Two spinless fermions on a ring with a barrier

Two spinless fermions (ħ = m = 1) move in the continuum on a ring of circumference 6, with −3 ≤ x ≤ 3, in the potential v(x) = 2χ[−0.5, 0.5], where χ is 1 on its interval and 0 elsewhere. They have the Rydberg-dressed repulsion w(r) = 0.5/[1 + r⁶] along the chord r = (6/π)|sin(πΔx/6)|. E is the lowest level without flux. What does a flux Φ of half a quantum do?

Bounds, including those on w and one-particle levels, are rounded outwards (lower ones down, upper ones up). Tabulated gaps come from the printed numbers.

The lowest one-particle levels are:
Φ | orbital | free wavenumber | energy to first order in v | certified at least
0 | 1 | 0 | 0 + 0.333 | 0.123
0 | 2, 3 | ±(1/3)π | 0.548 + 0.333 ± 0.276 | 0.593, 1.065
0 | 4, 5 | ±(2/3)π | 2.193 + 0.333 ± 0.138 | 2.355, 2.795
½ | 1, 2 | ±(1/6)π | 0.137 + 0.333 ± 0.318 | 0.148, 0.485
½ | 3, 4 | ±(1/2)π | 1.234 + 0.333 ± 0.212 | 1.330, 1.838
Dropping w gives E ≥ 0.123 + 0.593 = 0.716, and w ≥ w(6/π) ≥ 0.010 raises that to 0.726.

A preliminary trial state gives E ≤ 0.78. Bazley's inequality w ≥ P[P(w + c)⁻¹P]⁻¹P − c holds for any projection P and shift c > 0. If P keeps the orbital products with energy under the cutoff 0.78 + c, all others stay at or above 0.78, and a finite matrix gives the bound. For the orbitals (1,2) alone, ⟨w⟩ ≈ 0.197 − 0.132 ≈ 0.065 would become 1/2.894 − 0.3 ≈ 0.046 at c = 0.3. The cutoff 1.08 keeps one state and gives 0.761. The final trial state's main configurations in the first eight orbitals have these uncertified weights.
orbitals | energy | in that matrix's lowest state | in the final trial state
(1,2) | 0.123 + 0.593 = 0.716 | 1.0000 | 0.9970
(2,3) | 0.593 + 1.065 = 1.658 | left out | 0.0022
(3,4) | 1.065 + 2.355 = 3.420 | left out | 0.0004
(2,5) | 0.593 + 2.795 = 3.388 | left out | 0.0002
all others | – | under 0.0005 | 0.0002

Rayleigh–Ritz gives upper bounds, and gaps are relative to w's effect, 0.0597.
c | cutoff | states | lower | upper | gap | time
0.3 | 1.08 | 1 | 0.761 | 0.781 | 34% | 30 ms
1.5 | 2.28 | 3 | 0.7734 | 0.7782 | 8.0% | 30 ms
3 | 3.78 | 8 | 0.77525 | 0.77613 | 1.5% | 40 ms
10 | 10.78 | 27 | 0.775663 | 0.775698 | 0.059% | 40 ms
30 | 30.78 | 83 | 0.775671 | 0.775692 | 0.035% | 50 ms
At the fixed cutoff 10.78, c = 0.5 gives 0.775444, c = 5 gives 0.775647, c = 10 gives 0.775663 and c = 11 gives only the omitted states' 10.78 − 11 = −0.22. Altogether 0.775671 ≤ E ≤ 0.775692. Even without w, the enclosures of the orbital energies would leave a gap of 1.8×10⁻⁵.

The same method encloses the other state.
state | bound without w | main orbitals and weight | lower | upper | minus E
lowest level at Φ = ½ | 0.633 | (1,2), over 99% | 0.693625 | 0.693655 | [−0.082067, −0.082016]
The flux lowers the ground state by between 0.082016 and 0.082067.

Other repulsions give:
w | ground state at Φ = 0 | at Φ = ½ | shift
0.05/[1 + r⁶] | [0.72270, 0.72272] | [0.64013, 0.64016] | [−0.08259, −0.08254]
0.125/[1 + r⁶] | [0.73204, 0.73207] | [0.64953, 0.64957] | [−0.08254, −0.08247]
0.25/[1 + r⁶] | [0.74713, 0.74716] | [0.66475, 0.66478] | [−0.08241, −0.08235]
0.75/[1 + r⁶] | [0.80225, 0.80228] | [0.72063, 0.72067] | [−0.08165, −0.08158]